Ground-space overlaps and the gap of a 4-state chain with a matrix-product ground state

On an infinite chain with the states |0⟩, |1⟩, |2⟩, |3⟩, Ω has amplitudes ⋯A(s₁)A(s₂)⋯, where
A(0) = [[0,0], [0,2]]
A(1) = [[0,2], [−1,0]]
A(2) = [[0,1], [−1,0]]
A(3) = [[2,0], [0,−3]]
In H = Σhᵢ, each h projects 2 adjacent sites on the kernel of their density matrix in Ω. Bound the bulk gap Δ.

All bounds are rounded outwards (lower ones down, upper ones up). Percentages come from the printed bounds.

The entries of A(s₁)A(s₂) give the 2-site states that occur in Ω:
(1,1): −2|11⟩ − 2|12⟩ − |21⟩ − |22⟩ + 4|33⟩
(1,2): 4|10⟩ − 6|13⟩ + 2|20⟩ − 3|23⟩ + 4|31⟩ + 2|32⟩
(2,1): −2|01⟩ − 2|02⟩ − 2|13⟩ − 2|23⟩ + 3|31⟩ + 3|32⟩
(2,2): 4|00⟩ − 6|03⟩ − 2|11⟩ − |12⟩ − 2|21⟩ − |22⟩ − 6|30⟩ + 9|33⟩
They span 4 of 16 dimensions. Products of length 1 span all 2×2 matrices and 2 sites have exactly 4 zero-energy states. So on any longer stretch those differ only by their end indices, and Ω is the infinite chain's only one.

Lower bounds. Let εₘ be the least nonzero level of m consecutive terms with open ends. Terms more than 1 apart commute, so their products are ≥ 0, and ‖h‖ ≤ 1. Squaring the block and adding its translates, as Knabe did, then gives Δ ≥ (mεₘ − 1)/(m − 1), which no length below makes positive. A semidefinite program also finds a γ for which H² − γH splits into positive m-term pieces and positive distant products, so Δ ≥ γ.
m | largest matrix | εₘ ≥ | unknowns in the program | γ | seconds
2 | 32 | 0.1719 | 42 | fails (≈ −0.085) | 0.03
3 | 128 | 0.0972 | 930 | 0.00800 | 1
4 | 512 | 0.0660 | – | not run | 0.3

The transfer map E(X) = ΣA(s)XA(s)ᵀ is [[4,5], [2,13]] on X₁₁,X₂₂ and [[−6,−3], [−3,−6]] on X₁₂,X₂₁. From (x + 9)(x + 3)(x − 3)(x − 14) = 0 its top eigenvalue is λ = 14, with left eigenvector L = diag(1, 5) and right R = diag(1, 2). The next in modulus is −9, so the correlation length is 2.26.

Inner products of n-site ground states are entries of Eⁿ, here block by block:
E²: [[26,85], [34,179]]; [[45,36], [36,45]]
E³: [[274,1235], [494,2497]]; [[−378,−351], [−351,−378]]
E⁴: [[3566,17425], [6970,34931]]; [[3321,3240], [3240,3321]]
They fix δ = ‖G_XY G_YZ − G_XYZ‖, where G projects on the zero-energy states of adjacent stretches X, Y, Z. Following Fannes, Nachtergaele and Werner, cover the chain by blocks XY of m terms, s = |X| = |Z| sites apart. Each is at least εₘ(1 − G), and those projectors add up to an operator with gap at least 1 − 2δ. Averaging over the s placements gives Δ ≥ (s/m)εₘ(1 − 2δ):
2+1+2 sites: δ ≤ 0.873, no bound
2+2+2 sites: δ ≤ 0.599, no bound
3+2+3 sites: δ ≤ 0.641, no bound
Longer blocks need no diagonalization, as H_XYZ ≥ (H_XY + H_YZ)/2 has at least (1 − δ)/2 times the gap of its parts. On 2+3+2 sites δ ≤ 0.388, so ε₆ ≥ 0.0201. On 3+4+3 sites δ ≤ 0.276, so ε₉ ≥ 0.00727. Then 5+5+5 sites have δ ≤ 0.189, so Δ ≥ (5/9)·0.00727·0.622 ≥ 0.00251.
Nachtergaele's martingale method instead sorts an excitation by the leftmost site Z at which it leaves the ground space. If YZ has n sites and m terms, X is infinite and δ√n < 1, then Δ ≥ εₘ(1 − δ√n)²/m:
∞+2+1 sites: δ ≤ 0.554, δ√3 ≤ 0.96, Δ ≥ 0.1719·0.04²/2 ≥ 0.000137
∞+3+1 sites: δ ≤ 0.358, δ√4 ≤ 0.716, Δ ≥ 0.0972·0.284²/3 ≥ 0.00261
∞+4+1 sites: δ ≤ 0.23, δ√5 ≤ 0.515, Δ ≥ 0.0660·0.485²/4 ≥ 0.00388

One site has density matrix [[40,0,0,−60], [0,13,9,0], [0,9,7,0], [−60,0,0,94]]/154. A single mode Σₓe^(ikx)(Oₓ − ⟨O⟩)Ω is orthogonal to Ω, so Δ is at most its energy f/S, where f and S are the Fourier sums over all x of ⟨O₀†HOₓ⟩ and of the connected Cₓ = ⟨O₀†Oₓ⟩. Cₓ and S come from unrounded values. The 9 best distinct bounds from the |s⟩⟨t|, with k the best multiple of π/2 or π/3 for each O:
O | ⟨O⟩ | C₀, C₁, C₂ | f | k | S | Δ ≤
|0⟩⟨0| | 20/77 | 0.192, 40/5929, 60/41503 | 0.2556 − 0.09964 cos k | 0 | 0.2094 | 0.745
|0⟩⟨1| | 0 | 13/154, 0, 30/3773 | 0.09421 + 0.02045 cos k | π | 239/1694 | 0.523
|0⟩⟨2| | 0 | 1/22, 0, 15/3773 | 0.05073 + 0.01166 cos k | π | 125/1694 | 0.530
|0⟩⟨3| | −30/77 | 0.459, 90/5929, 0.00325 | 0.607 − 0.199 cos k | 0 | 0.497 | 0.821
|1⟩⟨0| | 0 | 20/77, 0, 30/3773 | 0.2427 + 0.05768 cos k | π | 268/847 | 0.585
|1⟩⟨1| | 13/154 | 0.0773, 45/3388, 0.00285 | 0.0981 + 0.00646 cos k | 0 | 0.111 | 0.942
|1⟩⟨3| | 0 | 47/77, −39/1078, 129/3773 | 0.583 + 0.0896 cos k | π | 49/55 | 0.554
|3⟩⟨1| | 0 | 13/154, −39/1078, 129/3773 | 0.0678 + 0.00358 cos k | π | 281/770 | 0.176
|3⟩⟨2| | 0 | 1/22, −3/154, 0.0177 | 0.0365 + 0.00107 cos k | π | 0.191 | 0.186
Optimizing a plane wave of one tensor that replaces the A's on 1, 2, 3, 4 sites (12, 48, 192, 768 parameters, 3 s) gives Δ ≤ 0.0197, 0.0192, 0.0191, 0.0190 at k = π.

So 0.00800 ≤ Δ ≤ 0.0190, a width of 58% of the upper bound. Overlapping blocks reach 13% of the upper bound, and the martingale method 20%.